Three strictly correlated electrons in a dot of 16 squares

In the continuous plane, the density ρ is constant on unit squares, listed with their lowest corners: A (0,0) 0.25, B (1,0) 0.15, C (2,0) 0.1, D (3,0) 0.05, E (0,1) 0.55, F (1,1) 0.25, G (2,1) 0.1, H (3,1) 0.05, J (0,2) 0.25, K (1,2) 0.15, L (2,2) 0.1, M (3,2) 0.1, P (1,3) 0.1, Q (2,3) 0.1, R (3,3) 0.15, Y (4,3) 0.55. Pairs at distance d repel with w = 1/d. V is the least mean repulsion of any plan, a joint distribution of the 3 positions with density ρ.

Bounds on V are rounded outwards (lower ones down, upper ones up). Gaps come from the printed numbers.

With ∫rρ = (6.2, 6.35) and ∫r²ρ = 37.200, the mean d² of a pair is at most (37.200 − 78.763/3) ≈ 10.95, which would need a fixed centre of mass. As w is falling and convex in d², V ≥ 0.906.

A plan on cell centres becomes a continuous one, with the same distances, when all particles slide together across their cells. This one gives V ≤ 1.147:
probability | cells | d² | repulsion, rounded
0.05 | AFR | 2, 18, 8 | 0.707 + 0.236 + 0.354 = 1.297
0.05 | AFY | 2, 25, 13 | 0.707 + 0.200 + 0.277 = 1.184
0.05 | AJM | 4, 13, 9 | 0.500 + 0.277 + 0.333 = 1.110
0.1 | AKY | 5, 25, 10 | 0.447 + 0.200 + 0.316 = 0.963
0.1 | BER | 2, 13, 13 | 0.707 + 0.277 + 0.277 = 1.261
0.05 | BJM | 5, 8, 9 | 0.447 + 0.354 + 0.333 = 1.134
0.1 | CEQ | 5, 9, 8 | 0.447 + 0.333 + 0.354 = 1.134
0.05 | DEP | 10, 13, 5 | 0.316 + 0.277 + 0.447 = 1.040
0.1 | EGY | 4, 20, 8 | 0.500 + 0.224 + 0.354 = 1.078
0.05 | EHP | 9, 5, 8 | 0.333 + 0.447 + 0.354 = 1.134
0.05 | EKY | 2, 20, 10 | 0.707 + 0.224 + 0.316 = 1.247
0.1 | ELY | 5, 20, 5 | 0.447 + 0.224 + 0.447 = 1.118
0.15 | FJY | 2, 13, 17 | 0.707 + 0.277 + 0.243 = 1.227

For a lower bound, take any plan and round each coordinate up or down at random, independently and without bias, to a mesh of spacing h. That adds a variance of h²/6 on average, so if w″ ≤ κ the repulsion rises by at most κh²/6 for each pair and axis, or κh² in all. Lowering 1/d to (3c² − d²)/(2c³) for d < c makes κ = 2/c³. Whatever the plan, each cell's weight goes equally to its corners, giving node occupations m. So for any potential u on the nodes, the rounded plan costs at least the mesh bound, Σmu + min(repulsion − Σu), minimized over all their configurations. For h = 1 and c = 2.7, with an optimal u rounded:
y = 0, x = 0, 1, 2, 3, 4: m = 0.0625, 0.1, 0.0625, 0.0375, 0.0125; u = 0.124, 0.192, 0.193, 0.134, 0.054
y = 1, x = 0, 1, 2, 3, 4: m = 0.2, 0.3, 0.15, 0.075, 0.025; u = 0.24, 0.344, 0.355, 0.26, 0.138
y = 2, x = 0, 1, 2, 3, 4: m = 0.2, 0.3, 0.15, 0.0875, 0.0375; u = 0.264, 0.389, 0.427, 0.355, 0.201
y = 3, x = 0, 1, 2, 3, 4, 5: m = 0.0625, 0.125, 0.1125, 0.1125, 0.2, 0.1375; u = 0.205, 0.32, 0.37, 0.319, 0.181, 0.053
y = 4, x = 1, 2, 3, 4, 5: m = 0.025, 0.05, 0.0625, 0.175, 0.1375; u = 0.171, 0.217, 0.193, 0.1, 0
Rounded down, Σmu is 0.7627 and the minimum is 0.2091, with particles at (0, 1), (4, 1) and (2, 3).

Finer meshes, with upper bounds from sliding plans across cells of side h (the best of which stands for V in gap/V), give
h | nodes | c | mesh bound | κh², rounded up | V ≥ | V ≤ | gap/V | time
1 | 26 | 2.7 | 0.971 | 0.102 | 0.869 | 1.147 | 26% | 0.03 s
1/2 | 83 | 2.3 | 1.024 | 0.042 | 0.982 | 1.077 | 8.9% | 0.1 s
1/3 | 172 | 2.1 | 1.041 | 0.024 | 1.017 | 1.068 | 4.8% | 0.8 s
1/4 | 293 | 2.1 | 1.042 | 0.014 | 1.028 | 1.065 | 3.5% | 3 s

Averages over the finest plan (uncertified):
one electron in | the others' centre | nearest neighbour
A, around (0.5, 0.5) | (2.6, 2.7) | 2.0
B, around (1.5, 0.5) | (2.1, 2.7) | 2.1
C, around (2.5, 0.5) | (1.9, 2.7) | 2.3
D, around (3.5, 0.5) | (1.6, 2.5) | 2.8
E, around (0.5, 1.5) | (3.0, 2.5) | 2.2
F, around (1.5, 1.5) | (2.2, 2.5) | 1.9
G, around (2.5, 1.5) | (2.2, 2.7) | 2.2
H, around (3.5, 1.5) | (1.2, 2.5) | 2.7
J, around (0.5, 2.5) | (2.5, 1.8) | 2.0
K, around (1.5, 2.5) | (2.6, 2.1) | 2.0
L, around (2.5, 2.5) | (2.0, 1.9) | 2.3
M, around (3.5, 2.5) | (0.8, 1.6) | 2.8
P, around (1.5, 3.5) | (2.4, 1.7) | 2.3
Q, around (2.5, 3.5) | (1.8, 1.1) | 2.6
R, around (3.5, 3.5) | (1.1, 1.1) | 3.1
Y, around (4.5, 3.5) | (1.1, 1.7) | 3.3